Weighted clusters for the spin-1/2 Heisenberg model on the triangle-decorated fluorite net, J = (1, 0.5, 0.5)

Spins 1/2 sit on the infinite fluorite net with an extra site joined to both ends of every bond. Its 3D cell has eleven sites (A, B1, B2, C1 to C8), and B1(1,0,0) is B1 shifted by (1,0,0) cells. Each cell's 24 bonds form three symmetry classes:
class 1, J₁ = 1: A–B1, A–B1(1,0,0), A–B1(0,1,0), A–B1(0,0,−1), A–B2, A–B2(−1,0,0), A–B2(0,−1,0), A–B2(0,0,1) (original bonds, making a connected net)
class 2, J₂ = 0.5: A–C1, A–C2, A–C3(0,0,−1), A–C4, A–C5, A–C6, A–C7, A–C8 (making eight-arm stars)
class 3, J₃ = 0.5: B1–C2(−1,0,0), B1–C3, B1–C5(0,−1,0), B1–C8, B2–C1(1,0,0), B2–C4(0,1,0), B2–C6, B2–C7(0,0,−1) (making four-arm stars)
H = Σ J Sᵢ·Sⱼ counts each bond once, with ħ = 1. Bound the ground-state energy per site, e.

Bounds are rounded outwards (lower ones down, upper ones up). Unless stated otherwise, gaps and percentages come from the printed numbers.

Let c₁, c₂, c₃ be the means of ⟨S·S⟩ over each class. Then e = (8/11)c₁ + (4/11)c₂ + (4/11)c₃. Adding angular momenta shows 8c₁ ≥ −5/2 on an eight-arm star and c₁ + c₂ + c₃ ≥ −3/4 on a triangle (A, B1, C8). Multiplying by 1/22 and 4/11 and summing gives e ≥ −0.3864.

Any state bounds e from above. These repeat a unit along the given cell vectors, perhaps with commuting or disjoint gates on top, so that interval arithmetic can evaluate them on the infinite lattice.
optimized unit | repeated by | e ≤
eleven unentangled spins | (1,0,0) (0,1,0) (0,0,1) | −0.2045
eleven spins with 24 commuting gates exp(−iθSᶻSᶻ), one a bond, in local axes | (1,0,0) (0,1,0) (0,0,1) | −0.2449
one 11-site cluster | (1,0,0) (0,1,0) (0,0,1) | −0.2252
one 16-site and six 1-site clusters joined by three 4-site gates | (1,0,0) (1,−1,1) (0,1,1) | −0.2379

For Anderson's cluster bound, spread one cell's total couplings, 8 for c₁, 4 for c₂ and 4 for c₃, over the matching terms in a cluster, to make an operator W. Averaged over its symmetry copies, ⟨W⟩ = 11e in the ground state, so e ≥ λ/11 for its lowest eigenvalue λ. The weights can be tuned, and other terms added with weights that cancel over equivalent places, since neither changes that average. These are six of 49 clusters tried with tuned weights, each the best trade-off of bound and simplicity in its size range, except III, picked as a weaker contrast:
I, A with four of its 16 neighbours: A, B1, C8, B2, C6
II, A with seven of its 16 neighbours: A, B1, C8, B2, C6, B1(1,0,0), B1(0,1,0), B1(0,0,−1)
III, a class-1 square with four of its 36 neighbours: A, B1, A(−1,0,0), B2(−1,0,0), C1, C8, C2(−1,0,0), C6(−1,0,0)
IV, B1 with its eight neighbours and two further sites: B1, A, C8, A(−1,0,0), A(0,−1,0), A(0,0,1), C6, C3, C2(−1,0,0), C5(0,−1,0), B2
V, B1 with its eight neighbours and four further sites: B1, A, C8, A(−1,0,0), A(0,−1,0), A(0,0,1), C6, C3, C2(−1,0,0), C5(0,−1,0), B2(−1,0,0), B2(0,−1,0), B2(0,0,1)
VI, B1 with its eight neighbours and five further sites: B1, A, C8, A(−1,0,0), A(0,−1,0), A(0,0,1), C6, C3, C2(−1,0,0), C5(0,−1,0), B2, B2(−1,0,0), B2(0,−1,0), B2(0,0,1)

The table has certified lower bounds on e, with the number of free weights in brackets. The gap is from a row's best bound to the best trial state's energy, relative to that energy's magnitude, 0.2449.
cluster | sites | bonds by class | equal weights | tuned weights | added pair terms | added four-site terms | gap | seconds
I | 5 | 2+2+2 | −0.4439 | none free | none free | none free | 81% | <0.1
II | 8 | 5+2+2 | −0.4568 | −0.3843 (4) | −0.3775 (6) | −0.3769 (14) | 54% | 0.2
III | 8 | 4+4+4 | −0.3912 | none free | none free | none free | 60% | <0.1
IV | 11 | 5+5+5 | −0.3824 | −0.3403 (6) | −0.3391 (11) | −0.3345 (71) | 37% | 3
V | 13 | 10+5+4 | −0.4155 | −0.3344 (6) | −0.3323 (11) | −0.3290 (127) | 34% | 43
VI | 14 | 11+5+5 | −0.4092 | −0.3172 (8) | −0.3122 (15) | not run | 27% | 3
On VI, tuned weights close 56% of the gap from −0.4092 and added pair terms 3.0%.

Number the sites of VI from 1 to 14. Each row's terms share its weight evenly.
for | terms | equal weight | mean in a ground state of that W | tuned weight
c₁ | 1–2 | 8/11 | 0.086 | 2.164
c₁ | 1–4, 1–5, 1–6 | 24/11 | 0.065 | 2.289
c₁ | 2–11 | 8/11 | 0.030 | 1.427
c₁ | 2–12, 2–13, 2–14 | 24/11 | −0.322 | 2.004
c₁ | 4–12, 5–13, 6–14 | 24/11 | −0.500 | 0.116
c₂ | 2–3 | 0.8 | −0.316 | 1.653
c₂ | 2–7 | 0.8 | −0.031 | 1.376
c₂ | 4–9, 5–10, 6–8 | 2.4 | −0.426 | 0.971
c₃ | 1–3 | 0.8 | −0.405 | 1.434
c₃ | 1–8, 1–9, 1–10 | 2.4 | −0.297 | 1.763
c₃ | 7–11 | 0.8 | −0.749 | 0.803
Equal weights let c₁ be −0.500 on 4–12 but 0.086 on the equivalent 1–2. Tuning gives these two terms the weights 0.039 and 2.2, and both means become −0.270 in a mixture of the tuned W's lowest states. For total Sᶻ = 0, 1, 2, 3, 4, W's lowest levels are −3.4889, −3.4889, −3.4889, −3.4706, −3.4002, and no other sector goes below the least of them. With these rounded weights, interval Cholesky factorization proves W ≥ −3.4890, so e ≥ −0.3172.

That optimum still tells apart operators that the lattice makes equivalent. Added terms equalize the sets (a), (b) and (c) in turn, each the best of up to four tried, using three of the seven further free weights.
set | added terms | mean just before its turn | weight
(a) | S·S on 11–12, 11–13, 11–14 | 0.163 | −0.6
(a) | S·S on 12–13, 12–14, 13–14 | 0.248 | 0.6
(b) | S·S on 3–12, 3–13, 3–14 | 0.109 | 0.24
(b) | S·S on 8–14, 9–12, 10–13 | −0.033 | −0.24
(c) | S·S on 3–8, 3–9, 3–10 | 0.151 | 0.05
(c) | S·S on 8–9, 8–10, 9–10 | 0.103 | −0.05
The eleven earlier weights are now 2.11, 2.15, 1.42, 2.34, −0.02, 1.61, 1.46, 0.93, 1.26, 1.83, 0.91. With this rounding, W ≥ −3.4355, so e ≥ −0.3124, a gain of 0.0048. With unrounded weights, the three steps bring 75%, 22% and 3% of the gain. The table's −0.3122 comes from a separate certificate, with all 15 free weights tuned to seven decimals.

The best lower bound is the table's entry for VI with added pair terms, whose certificate isn't printed. So −0.3122 ≤ e ≤ −0.2449, which is 0.0404 to 0.1077 below the unentangled state's −0.2045.
uncertified mean | optimum of cluster VI | best trial state | difference × coefficient in e
c₁ | −0.2609 | −0.2486 | 0.0089
c₂ | −0.2335 | −0.0184 | 0.0782
c₃ | −0.1031 | −0.1580 | −0.0200
The last column adds up to 0.0671, which differs from cluster VI's gap of 0.0673 owing to rounding.

Retuning cluster V, without added terms, at other values of J₂ gives these bounds, beside its uncertified means:
J₂ | e ≥ | c₁ | c₂ | c₃
−0.1 | −0.3638 | −0.34 | 0.24 | −0.27
0.1 | −0.3289 | −0.34 | 0.24 | −0.26
0.3 | −0.2977 | −0.34 | −0.12 | −0.07
0.7 | −0.3843 | −0.25 | −0.36 | −0.05
0.9 | −0.4395 | −0.21 | −0.39 | −0.07
1.3 | −0.5600 | −0.16 | −0.43 | −0.11
Used as a trial state at another J₂, the original ground state has energy e + ((8/11)c₂)(J₂ − 0.5), which can't be below that row's bound. Since e ≤ −0.2449, J₂ = 1.3 gives c₂ ≥ (−0.5600 + 0.2449)/(32/55) ≥ −0.542.